Ground-state bootstrap of three planar rotors with nematic coupling

The angles φⱼ have period 2π, and nⱼ = −i ∂/∂φⱼ has no cut-off. H = n₁² + n₂² + n₃² + V, with
  V = −2 cos 2φ₁ + 2 cos 2φ₂ − 6 cos(2φ₁ − 2φ₃) − 6 cos(2φ₁ − 2φ₂).
Bound the ground energy E₀ on both sides.

Bounds are rounded outwards (lower ones down, upper ones up). Gaps and growth factors come from the printed numbers.

The ground state is invariant under φ₃ → φ₃ + π, φ₂ → φ₂ + π, φ₁ → φ₁ + π and (φ₁, φ₂, φ₃) → (−φ₁, −φ₂, −φ₃). For an angle θ, write i[H, θ] = 2κm with [θ, m] = i, and V′ = i[m, V]. The stationarity of m sin tθ is the recursion 2κt⟨m cos tθ m⟩ = ⟨V′ sin tθ⟩ − ½κt³⟨cos tθ⟩. For instance, at t = 1:
  θ = 2φ₁: κ = 4, m = 0.5n₁, V′ = 2 sin 2φ₁ + 6 sin(2φ₁ − 2φ₃) + 6 sin(2φ₁ − 2φ₂)
    ⟨m cos θ m⟩ = 0.125 − 0.25⟨cos 2φ₁⟩ + 0.375⟨cos 2φ₂⟩ + 0.375⟨cos 2φ₃⟩ − 0.125⟨cos 4φ₁⟩ − 0.375⟨cos(4φ₁ − 2φ₃)⟩ − 0.375⟨cos(4φ₁ − 2φ₂)⟩
  θ = 2φ₁ − 2φ₃: κ = 8, m = 0.25n₁ − 0.25n₃, V′ = sin 2φ₁ + 6 sin(2φ₁ − 2φ₃) + 3 sin(2φ₁ − 2φ₂)
    ⟨m cos θ m⟩ = (6 + ⟨cos 2φ₃⟩ − 8⟨cos(2φ₁ − 2φ₃)⟩ + 3⟨cos(2φ₂ − 2φ₃)⟩ − ⟨cos(4φ₁ − 2φ₃)⟩ − 6⟨cos(4φ₁ − 4φ₃)⟩ − 3⟨cos(4φ₁ − 2φ₂ − 2φ₃)⟩)/32
  θ = 2φ₁ − 2φ₂: κ = 8, m = 0.25n₁ − 0.25n₂, V′ = sin 2φ₁ + sin 2φ₂ + 3 sin(2φ₁ − 2φ₃) + 6 sin(2φ₁ − 2φ₂)
    ⟨m cos θ m⟩ = (6 − ⟨cos 2φ₁⟩ + ⟨cos 2φ₂⟩ − 8⟨cos(2φ₁ − 2φ₂)⟩ + 3⟨cos(2φ₂ − 2φ₃)⟩ − ⟨cos(4φ₁ − 2φ₂)⟩ + ⟨cos(2φ₁ − 4φ₂)⟩ − 3⟨cos(4φ₁ − 2φ₂ − 2φ₃)⟩ − 6⟨cos(4φ₁ − 4φ₂)⟩)/32

For a real periodic F, H is the local energy ε = (H exp F)/exp F plus a positive form in the operators ∂ⱼ − ∂ⱼF. Take
  F = 0.16 cos 2φ₁ − 0.15 cos 2φ₂ + 0.43 cos(2φ₁ − 2φ₃) + 0.38 cos(2φ₁ − 2φ₂)
  ∂₁F = −0.32 sin 2φ₁ − 0.86 sin(2φ₁ − 2φ₃) − 0.76 sin(2φ₁ − 2φ₂)
  ∂₂F = 0.3 sin 2φ₂ + 0.76 sin(2φ₁ − 2φ₂)
  ∂₃F = 0.86 sin(2φ₁ − 2φ₃)
  ε = −1.4134 − 1.132 cos 2φ₁ + 1.1568 cos 2φ₂ − 0.2752 cos 2φ₃ + 0.0512 cos 4φ₁ − 2.56 cos(2φ₁ − 2φ₃) − 2.96 cos(2φ₁ − 2φ₂) + 0.045 cos 4φ₂ − 0.6536 cos(2φ₂ − 2φ₃) + 0.2752 cos(4φ₁ − 2φ₃) + 0.2432 cos(4φ₁ − 2φ₂) − 0.228 cos(2φ₁ − 4φ₂) + 0.7396 cos(4φ₁ − 4φ₃) + 0.6536 cos(4φ₁ − 2φ₂ − 2φ₃) + 0.5776 cos(4φ₁ − 4φ₂)
A sum of squares proves ε ≥ −6.3, so E₀ ≥ −6.3. With more harmonics,
  F = 0.15 cos 2φ₁ − 0.27 cos 2φ₂ + 0.49 cos(2φ₁ − 2φ₃) + 0.42 cos(2φ₁ − 2φ₂) + 0.14 cos(2φ₂ − 2φ₃) − 0.02 cos(4φ₁ − 4φ₃)
  ε = −1.9416 − 0.9464 cos 2φ₁ + 0.668 cos 2φ₂ − 0.1428 cos 2φ₃ + 0.045 cos 4φ₁ − 2.1584 cos(2φ₁ − 2φ₃) − 2.9144 cos(2φ₁ − 2φ₂) + 0.1458 cos 4φ₂ + 0.2968 cos(2φ₂ − 2φ₃) + 0.294 cos(4φ₁ − 2φ₃) + 0.252 cos(4φ₁ − 2φ₂) + 0.024 cos(2φ₁ − 4φ₃) − 0.4536 cos(2φ₁ − 4φ₂) − 0.1512 cos(4φ₂ − 2φ₃) + 0.3204 cos(4φ₁ − 4φ₃) + 0.8456 cos(4φ₁ − 2φ₂ − 2φ₃) + 0.7056 cos(4φ₁ − 4φ₂) + 0.3416 cos(2φ₁ + 2φ₂ − 4φ₃) + 0.2352 cos(2φ₁ − 4φ₂ + 2φ₃) + 0.0784 cos(4φ₂ − 4φ₃) − 0.024 cos(6φ₁ − 4φ₃) − 0.1568 cos(6φ₁ − 6φ₃) − 0.0672 cos(6φ₁ − 2φ₂ − 4φ₃) − 0.0224 cos(4φ₁ + 2φ₂ − 6φ₃) + 0.0064 cos(8φ₁ − 8φ₃)
Now ε ≥ −5.5, so E₀ ≥ −5.5.

At level L, an operator O combines products of up to L of V's exponentials, and of up to L − 1 with one nⱼ. Every state has ⟨O†O⟩ ≥ 0, and the ground state is stationary and has ⟨O†[H, O]⟩ ≥ 0 too. The least and greatest ⟨H⟩ that they allow bound E₀, by exactly checked semidefinite duals. The gap is from the lower bound to the best trial energy, relative to the energy gained from V, −E₀ ≈ 4.09.

L | operators | lower, from ⟨O†O⟩ alone | lower | upper | gap | seconds
1 | 12 | −5.45 | −4.91 | none | 0.20 | 0.1
2 | 62 | −4.23 | −4.119 | 0.67 | 0.0066 | 5

Trial states give E₀ ≤ −2.32 (a product state) and E₀ ≤ −4.092 (all |nⱼ| ≤ 13). With constraints left out at level 2:

restriction | lower | distance from the best trial energy grows by
no exponential multiplies an nⱼ | −4.28 | ×7.0
⟨O†[H, O]⟩ ≥ 0 only at level 1, stationarity kept | −4.22 | ×4.7
no new operator uses 2φ₁ | −4.147 | ×2.0
no new operator uses 2φ₁ − 2φ₃ | −4.48 | ×14
no new operator uses 2φ₁ − 2φ₂ | −4.29 | ×7.3

The constraints bound other means too. The last two columns are uncertified.

mean of | certified at level 2, with ⟨H⟩ ≤ the trial energy | an optimum of ⟨O†O⟩ ≥ 0 at level 1 | product state
cos(2φ₁ − 2φ₂) | [0.477, 0.553] | 0.56 | 0.39
cos(2φ₁ − 2φ₃) | [0.537, 0.596] | 0.62 | 0.48
cos 2φ₁ | [0.09, 0.25] | 0.23 | 0.52
cos 2φ₂ | [−0.13, 0.01] | −0.100 | 0.18
n₁² | [1.19, 1.41] | 0.99 | 1.72
n₁n₂ | [−0.67, −0.48] | −0.45 | 0 within 10⁻⁴
n₃² | [0.72, 0.94] | 0.68 | 1.05

Second-order perturbation theory gives −5.50, which is provably too low. The harmonic approximation min V + ½Σω, with min V ≈ −12.333 and ω ≈ 1.32, 6.93, 11.93, gives −2.243, which is provably too high.